Testing nine moments of four fermion modes

The c are fermion operators, and n = c†c. Does any state have these means?
  (a) ⟨n₃⟩ = 0.05, ⟨n₄⟩ = 0.3, ⟨n₁n₂⟩ = 0.95, ⟨n₁n₄⟩ = 0.05, ⟨n₂n₄⟩ = 0.25, ⟨c†₃c₄⟩ = −0.05, ⟨n₃c†₂c₄⟩ = 0.2, ⟨n₄c†₁c₃⟩ = 0.1, ⟨c†₁c†₂c₄c₃⟩ = 0.1
  (b) ⟨n₃⟩ = 0.4, ⟨n₄⟩ = 0.9, ⟨n₁n₂⟩ = 0.4, ⟨n₁n₄⟩ = 0.2, ⟨n₂n₄⟩ = 0.7, ⟨c†₃c₄⟩ = −0.3, ⟨n₃c†₂c₄⟩ = 0.1, ⟨n₄c†₁c₃⟩ = −0.5, ⟨c†₁c†₂c₄c₃⟩ = −0.1
  (c) ⟨n₃⟩ = 0.3, ⟨n₄⟩ = 0.7, ⟨n₁n₂⟩ = 0.05, ⟨n₁n₄⟩ = 0.2, ⟨n₂n₄⟩ = 0.45, ⟨c†₃c₄⟩ = 0.35, ⟨n₃c†₂c₄⟩ = −0.05, ⟨n₄c†₁c₃⟩ = 0.1, ⟨c†₁c†₂c₄c₃⟩ = −0.05
  (d) ⟨n₃⟩ = 0.7, ⟨n₄⟩ = 0.1, ⟨n₁n₂⟩ = 0.55, ⟨n₁n₄⟩ = 0.1, ⟨n₂n₄⟩ = 0.05, ⟨c†₃c₄⟩ = 0.15, ⟨n₃c†₂c₄⟩ = −0.05, ⟨n₄c†₁c₃⟩ = −0.2, ⟨c†₁c†₂c₄c₃⟩ = −0.15

(a) For A = x₁·n₃c₁ + x₂·n₃c₄ + x₃·c†₄c₂c₁ + x₄·n₄c₃ with real x, every state has ⟨A†A + AA†⟩ = xᵀMx ≥ 0 (the T2 condition). Here Mᵢⱼ is the real part of ⟨Oᵢ†Oⱼ + OⱼOᵢ†⟩, for the operators O in A. The given means are real, so the adjoint of each operator has the same mean:
  M₁₁ = ⟨n₃⟩; M₁₂ = 0; M₁₃ = ⟨n₃c†₂c₄⟩; M₁₄ = −⟨n₄c†₁c₃⟩
  M₂₂ = ⟨n₃⟩; M₂₃ = 0; M₂₄ = −⟨c†₃c₄⟩
  M₃₃ = ⟨n₄⟩ + ⟨n₁n₂⟩ − ⟨n₁n₄⟩ − ⟨n₂n₄⟩; M₃₄ = ⟨c†₁c†₂c₄c₃⟩
  M₄₄ = ⟨n₄⟩
With the given numbers, M = [[0.05, 0, 0.2, −0.1], [0, 0.05, 0, 0.05], [0.2, 0, 0.95, 0.1], [−0.1, 0.05, 0.1, 0.3]]. No principal 2 × 2 minor is negative. Completing squares,
  20xᵀMx = (x₂ + x₄)² + (x₁ + 4x₃ − 2x₄)² + (10x₃ + x₄)² − 97x₃².

The squared forms are independent, so a negative coefficient makes xᵀMx negative for some x, and no state has these means. For example, A = 3n₃c₁ − n₃c₄ + n₄c₃ − c†₄c₂c₁ demands 10⟨n₃⟩ + 2⟨n₄⟩ + 2⟨c†₃c₄⟩ + ⟨n₁n₂⟩ − ⟨n₁n₄⟩ − ⟨n₂n₄⟩ − 6⟨n₃c†₂c₄⟩ − 6⟨n₄c†₁c₃⟩ − 2⟨c†₁c†₂c₄c₃⟩ ≥ 0, but 10·0.05 + 2·0.3 + 2·(−0.05) + 0.95 − 0.05 − 0.25 − 6·0.2 − 6·0.1 − 2·0.1 = −0.35.

(b) With the given numbers, M = [[0.4, 0, 0.1, 0.5], [0, 0.4, 0, 0.3], [0.1, 0, 0.4, −0.1], [0.5, 0.3, −0.1, 0.9]]. Completing squares,
  10xᵀMx = (1/4)(4x₂ + 3x₄)² + (1/4)(4x₁ + x₃ + 5x₄)² + (1/8)(−9x₃ + 2x₄)² − (51/8)x₃².

No state has these means: A = 3n₃c₁ + 2n₃c₄ − 2n₄c₃ − c†₄c₂c₁ demands 13⟨n₃⟩ + 5⟨n₄⟩ + 8⟨c†₃c₄⟩ + ⟨n₁n₂⟩ − ⟨n₁n₄⟩ − ⟨n₂n₄⟩ − 6⟨n₃c†₂c₄⟩ + 12⟨n₄c†₁c₃⟩ + 4⟨c†₁c†₂c₄c₃⟩ ≥ 0, but 13·0.4 + 5·0.9 + 8·(−0.3) + 0.4 − 0.2 − 0.7 − 6·0.1 + 12·(−0.5) + 4·(−0.1) = −0.2.

(c) With the given numbers, M = [[0.3, 0, −0.05, −0.1], [0, 0.3, 0, −0.35], [−0.05, 0, 0.1, −0.05], [−0.1, −0.35, −0.05, 0.7]]. Completing squares,
  20xᵀMx = (1/6)(6x₂ − 7x₄)² + (1/2)(−x₁ + 2x₃ − x₄)² + (1/22)(11x₁ − 5x₄)² + (277/66)x₄².

No square has a negative coefficient, which proves nothing by itself. But the means are those of −|1100⟩ + 2|1010⟩ + 2|1001⟩ + |0110⟩ + 3|0101⟩ + |0011⟩ (created in the order of the modes), of squared norm 20.

(d) With the given numbers, M = [[0.7, 0, −0.05, 0.2], [0, 0.7, 0, −0.15], [−0.05, 0, 0.5, −0.15], [0.2, −0.15, −0.15, 0.1]]. Completing squares,
  20xᵀMx = (1/14)(14x₂ − 3x₄)² + (1/10)(−x₁ + 10x₃ − 3x₄)² + (1/2240)(259x₁ + 32x₄)² − (1027/64)x₁².

No state has these means: A = n₃c₁ − n₃c₄ − 3n₄c₃ − c†₄c₂c₁ demands 2⟨n₃⟩ + 10⟨n₄⟩ − 6⟨c†₃c₄⟩ + ⟨n₁n₂⟩ − ⟨n₁n₄⟩ − ⟨n₂n₄⟩ − 2⟨n₃c†₂c₄⟩ + 6⟨n₄c†₁c₃⟩ + 6⟨c†₁c†₂c₄c₃⟩ ≥ 0, but 2·0.7 + 10·0.1 − 6·0.15 + 0.55 − 0.1 − 0.05 − 2·(−0.05) + 6·(−0.2) + 6·(−0.15) = −0.1.